Bounds on the pair-binding energy of a ring of 12 sites in the attractive Hubbard model

The 12 sites have one orbital each, and the 12 bonds are 1–2–…–12 and 1–12. The Hamiltonian is H = −t Σ hᵢⱼ + U Σ nᵢ↑nᵢ↓, where hᵢⱼ = Σσ (c†ᵢσ cⱼσ + h.c.) hops along a bond. Here t = 1 and U = −2, so energies are in units of t.

E(N) is the lowest energy of this finite lattice model with N electrons and any spin. We bound Δ = E(12) + E(10) − 2E(11).

Bounds are rounded outwards (lower ones down, upper ones up). Differences and percentages come from the printed numbers.

The one-electron levels are ±2, ±1.732 (twice), ±1 (twice) and 0 (twice), so 11 free electrons leave an open shell, with one in the two orbitals at 0.

energy | N = 10 | N = 11 | N = 12 | second difference
free electrons | −14.928 | −14.928 | −14.928 | 0.000
least interaction energy | −10 | −10 | −12 | −2
best determinant found (upper bounds) | −19.094 | −20.007 | −21.337 | −0.417
Lanczos vector (upper bounds) | −19.895 | −20.727 | −22.041 | −0.482

The Lanczos vectors have spins 0, 1/2 and 0. To prove Δ < 0, a lower bound on E(11) must exceed the mean of its neighbours' upper bounds, −20.968. For each N we minimize ⟨H⟩ over moments for which ⟨A†B⟩ is a positive semidefinite matrix and ⟨A†(Σnᵢ − N)⟩ = 0, averaging over the 24 permutations of the sites that preserve H, and verify the dual solution in interval arithmetic. For N = 11 every multiplet has a member with total Sᶻ = ½, so that is fixed too. Rung 0 draws A and B from 1, cᵢσ, nᵢ, nᵢ↑nᵢ↓, cᵢ↑cᵢ↓ and the spins Sᵢ, and each later rung adds a family, all together with adjoints, spin-rotated images and i ↔ j.

rung | added | most moments | seconds | E(10) ≥ | E(11) ≥ | E(12) ≥ | Δ ≥ | Δ ≤
0 | – | 63 | 0.2 | −24.929 | −24.929 | −26.929 | −10.404 | 7.922
1 | nᵢ↓cᵢ↑ on the 12 sites | 87 | 0.2 | −20.429 | −21.482 | −22.807 | −1.782 | 1.028
2 | c†ⱼ↓cᵢ↑cᵢ↓ on the 12 bonds | 160 | 0.4 | −20.393 | −21.415 | −22.751 | −1.690 | 0.894
3 | nᵢcⱼ↑ on the 12 bonds | 269 | 0.6 | −20.173 | −21.129 | −22.368 | −1.087 | 0.322
4 | c†c and cc on all 66 pairs (the D, Q and G conditions) | 955 | 17 | −20.050 | −20.950 | −22.231 | −0.827 | −0.036
5 | c†ₖ↓cᵢ↑cᵢ↓ on the 12 pairs i, k two bonds apart | 1075 | 34 | −20.033 | −20.919 | −22.202 | −0.781 | −0.098
6 | nᵢcₖ↑ on the 12 pairs i, k two bonds apart | 1228 | 17 | −20.025 | −20.904 | −22.187 | −0.758 | −0.128
7 | Sᶻᵢcⱼ↑ + S⁻ᵢcⱼ↓ on the 12 bonds | 1424 | 16 | −19.996 | −20.863 | −22.152 | −0.694 | −0.210

Rung 4 is the first to prove Δ < 0, so no chemical potential makes N = 11 the ground state. Moving one electron between two separate copies that hold 11 each lowers their total energy by 0.210 to 0.694. The last brackets on the three energies are 0.101, 0.136 and 0.111 wide, which makes that on Δ 0.484 wide, or 100% of the trial states' |Δ|.

Rung 7 gives these bounds when it is told less about the sector. With only the mean number fixed, it admits an equal mixture of 10 and 12 electrons, so no list of operators could prove Δ < 0.

rung 7 with | E(10) ≥ | E(11) ≥ | E(12) ≥ | Δ ≥ | Δ ≤
no condition on Sᶻ | −19.996 | −21.107 | −22.152 | −0.694 | 0.278
only ⟨Σnᵢ⟩ = N | −19.996 | −21.111 | −22.152 | −0.694 | 0.286

These are some of the last rung's uncertified moments, with the symmetry-averaged trial states' in brackets.

moment | N = 10 | N = 11 | N = 12
⟨n₁⟩ | 0.833 (0.833) | 0.917 (0.917) | 1.000 (1.000)
Σ⟨nᵢ↑nᵢ↓⟩ | 3.023 (2.918) | 3.431 (3.297) | 4.108 (4.023)

Around other electron numbers, rung 7 gives:

N | E(N) ≥ | E(N) ≤ | Δ ≥ | trial Δ | Δ ≤
7 | −14.652 | −14.547 | – | – | –
8 | −16.669 | −16.585 | 0.396 | 0.632 | 0.800
9 | −18.122 | −17.991 | −0.683 | −0.498 | −0.236
10 | −19.996 | −19.895 | 0.805 | 1.072 | 1.274
11 | −20.863 | −20.727 | −0.694 | −0.482 | −0.210
12 | −22.152 | −22.041 | 0.356 | 0.628 | 0.850
13 | −22.863 | −22.727 | −0.694 | −0.482 | −0.210
14 | −23.996 | −23.895 | 0.805 | 1.072 | 1.274
15 | −24.122 | −23.991 | – | – | –